Testing a local energy checked on a grid for a linear-plus-quadratic potential in four dimensions

(a) A particle in four dimensions has H = −∇² + V with V = 9r² + r/2 (ħ²/2m = 1). E₀ is its lowest energy with angular momentum ℓ = 3. Writing ψ = r³Yf(r), with Y a spherical harmonic, makes f a radial function in 10 dimensions, with ∇²f = f″ + 9f′/r and weight r⁹. Let C be the least value of Hξ/ξ at r = 1/2, 1 and 2, where ξ > 0 stands for f and has −ξ′/ξ = r + 3. Prove or refute the claim E₀ ≥ C.
(b) As in (a), with V = 9r² + 9r and −ξ′/ξ = 2r + 2.

Bounds are rounded outwards (lower ones down, upper ones up). Gaps and percentages come from the rounded numbers as printed.

(a) The local energy is 9r² + r/2 + (10 + 27/r) − (r² + 6r + 9) = 8r² − 11r/2 + 1 + 27/r, with the values
  r = 1/2: 2 − 11/4 + 1 + 54 = 217/4
  r = 1: 8 − 11/2 + 1 + 27 = 61/2
  r = 2: 32 − 11 + 1 + 27/2 = 71/2
so C = 61/2 = 30.5. But at r = 3/2 it is 18 − 33/4 + 1 + 18 = 115/4, which is lower, so Barta's inequality with ξ does not give C.

For real W(r), integrating ‖f′ + Wf‖² by parts gives H = A†A + U, with A = d/dr + W and U = V + div W − W², where div W = W′ + 9W/r (it is enough to treat f that vanish near r = 0). As A†A ≥ 0, E₀ ≥ inf U, and a number lies under U if the difference can be written with no negative term. With W = br + a, U = (9 − b²)r² + (1/2 − 2ab)r + 10b − a² + 9a/r, and inf U is largest near a = 0.0414 and b = 3.00. For W = 3r + 1/20,
  div W = 30 + 9/(20r) and W² = 9r² + 3r/10 + 1/400
  U = r/5 + 11999/400 + 9/(20r)
  r(U − 12239/400) = r²/5 − 3r/5 + 9/20 = (1/5)(r − 3/2)² ≥ 0
so E₀ ≥ 12239/400 = 30.5975. That exceeds C, so the claim is true here.

Upper bound. The mean energy of any trial state is at least E₀. The state f = e^(−a²r²/2) has ⟨rⁿ⁺²⟩/⟨rⁿ⟩ = (n + 10)/(2a²) and ⟨r⟩ = 315√π/(256a), and kinetic energy 5a². So ⟨H⟩ = 5a² + 45/a² + 315√π/(512a), which has a minimum near a = 1.74, and a = 87/50 gives E₀ ≤ 7569/500 + 12500/841 + 2625√π/7424 < 30.6280.

So 30.5975 ≤ E₀ ≤ 30.6280, a gap of 0.10% of the height above the bottom of the well. Numerically (uncertified) E₀ ≈ 30.62792. On the same scale the lower bound misses it by 0.099%, and the upper by 0.00026%. C = 30.5 lies below the numerical E₀ by 0.42% of that scale.

(b) The local energy is 9r² + 9r + (20 + 18/r) − (4r² + 8r + 4) = 5r² + r + 16 + 18/r, with the values
  r = 1/2: 5/4 + 1/2 + 16 + 36 = 215/4
  r = 1: 5 + 1 + 16 + 18 = 40
  r = 2: 20 + 2 + 16 + 9 = 47
so C = 40. But at r = 5/4 it is 125/16 + 5/4 + 16 + 72/5 = 3157/80, which is lower, so Barta's inequality with ξ does not give C.

With W = br + a, U = (9 − b²)r² + (9 − 2ab)r + 10b − a² + 9a/r, and inf U is largest near a = 0.680 and b = 3.00. For W = 3r + 2/3,
  div W = 30 + 6/r and W² = 9r² + 4r + 4/9
  U = 5r + 266/9 + 6/r
  r(U − 81/2) = 5r² − 197r/18 + 6 = 5(r − 197/180)² + 71/6480 ≥ 0
so E₀ ≥ 81/2 = 40.5. That exceeds C, so the claim is true here.

Upper bound. The state f = e^(−a²r²/2) has ⟨rⁿ⁺²⟩/⟨rⁿ⟩ = (n + 10)/(2a²) and ⟨r⟩ = 315√π/(256a), and kinetic energy 5a². So ⟨H⟩ = 5a² + 45/a² + 2835√π/(256a), which has a minimum near a = 1.89, and a = 15/8 gives E₀ ≤ 1125/64 + 64/5 + 189√π/32 < 40.847.

So 40.500 ≤ E₀ ≤ 40.847, a gap of 0.85% of the height above the bottom of the well. Numerically (uncertified) E₀ ≈ 40.8391. On the same scale the lower bound misses it by 0.83%, and the upper by 0.019%. C = 40 lies below the numerical E₀ by 2.1% of that scale.